Ground-state energy of soft matter in 8 dimensions with the double-Gaussian potential exp(−1.5r²) − 0.5 exp(−6r²)

Identical classical particles lie in 8 dimensions at mean density 1, with the pair energy v(r) = exp(−1.5r²) − 0.5 exp(−6r²). They may coincide. Bound e₀, the infimum of the energy per particle e over all periodic configurations, with any cell and any number of particles in it.

Bounds are rounded outwards (lower ones down, upper ones up). Unless stated otherwise, gaps come from the printed bounds.

Poisson summation gives, for any smooth and rapidly falling radial h,
e = [ĥ(0) − h(0)]/2 + ½ Σ n (v − h)(r) + ½ Σ m ĥ(k),
where n is the mean number of partners at distance r, m ≥ 0 is the Bragg intensity at |k| > 0 (1 for each reciprocal vector of a lattice), and transforms use exp(−2πik·x). The first term is Cohn and Kumar's bound if h ≤ v and ĥ ≥ 0. Numerically v̂(0) = 19.204, and v̂ dips to −0.0022 at k = 1.25, so h = v isn't allowed. The E₈ crystal has its first Bragg shell at 1.414, and putting that at the dip would take (1.414/1.25)⁸ = 2.7 particles per site.

The best trial crystal from a wider scan, and four of its rivals, with each pair on a site costing v(0) = 0.5. Both v and e use the unrounded r, and e covers all shells, with the tail bounded.
crystal | per site | first three r (n) on other sites | v(r) | e, at most
E₈ | 9 | 1.861 (2160), 2.632 (19440), 3.224 (60480) | 0.00554, 3.07×10⁻⁵, 1.70×10⁻⁷ | 8.284157
E₈ | 10 | 1.886 (2400), 2.667 (21600), 3.266 (67200) | 0.00482, 2.32×10⁻⁵, 1.12×10⁻⁷ | 8.28963
E₈ | 8 | 1.834 (1920), 2.594 (17280), 3.177 (53760) | 0.00644, 4.15×10⁻⁵, 2.67×10⁻⁷ | 8.2970
E₈ | 11 | 1.908 (2640), 2.699 (23760), 3.306 (73920) | 0.00424, 1.80×10⁻⁵, 7.6×10⁻⁸ | 8.3115
E₈ | 7 | 1.804 (1680), 2.551 (15120), 3.124 (47040) | 0.00760, 5.77×10⁻⁵, 4.39×10⁻⁷ | 8.3304

A certificate of degree 3. With x = 0.6πr² and y = πk²/0.6, the transform takes x, x², x³ times e⁻ˣ to 4 − y, 20 − 10y + y², 120 − 90y + 18y² − y³ times 0.6^(−4) e⁻ʸ. So
h = (0.499 + 0.0755x + 0.0789x² − 0.00211x³) e⁻ˣ has
ĥ = 0.6^(−4) (2.1258 − 0.6746y + 0.04092y² + 0.00211y³) e⁻ʸ.
Interval arithmetic proves h ≤ v and ĥ ≥ 0. It's nearly tight at r = 0 (v = 0.5000, h = 0.4990), r = 1.95 (v = 0.003333, h = 0.003329) and k = 1.05 (ĥ = 2.5×10⁻⁵). With ĥ(0) = 16.403 it gives e₀ ≥ 7.95.

Higher degrees, verified in the same way, with the best of five widths. Gaps are relative to the correlation energy, 1.318, by which the upper bound undercuts the 9.602 of uncorrelated particles. The shells (uncertified) are the first with a weight over 0.001 in the relaxed optimum, the cheapest n, m ≥ 0 that obey Poisson's formula to that degree. No configuration need have them.
degree | x/πr² | r (n) | k (m) | lower bound | gap | seconds (for that width)
3 | 0.6 | 0 (13.5), 1.949 (2746) | 1.047 (358) | 7.971 | 24% | 0.03
7 | 0.6 | 0 (8.72), 1.895 (2576), 2.775 (3.72×10⁴) | 1.074 (264), 1.567 (3689) | 8.2429 | 3.1% | 0.04
15 | 0.6 | 0 (8.22), 1.868 (2227), 2.649 (2.09×10⁴) | 1.072 (242), 1.52 (2266) | 8.28122 | 0.22% | 0.07
27 | 0.6 | 0 (8.19), 1.866 (2205), 2.639 (1.99×10⁴) | 1.072 (240), 1.516 (2164) | 8.283749 | 0.031% | 0.2
41 | 0.8 | 0 (8.18), 1.866 (2204), 2.639 (1.98×10⁴) | 1.072 (240), 1.516 (2160) | 8.283841 | 0.024% | 0.5
So 8.283841 ≤ e₀ ≤ 8.284157.

The gap, from unrounded values, shell by shell in the best trial state:
shell | n or m | share of gap
r = 0 | 8 | 0.2%
r = 1.861 | 2160 | 32.0%
r = 2.632 | 19440 | 8.9%
k = 1.075 | 240 | 42.8%
k = 1.52 | 2160 | 9.4%
k = 1.861 | 6720 | 1.7%
Farther shells supply 5.0%.

The last h also proves e₀ ≥ 8.533841ρ − 0.25 at every density ρ. If no two particles are closer than r₀, h ≤ v is only needed beyond it, and degree 41 gives e ≥ 8.3049 for r₀ = 0.05. So no configuration that keeps all particles 0.05 apart can reach e₀.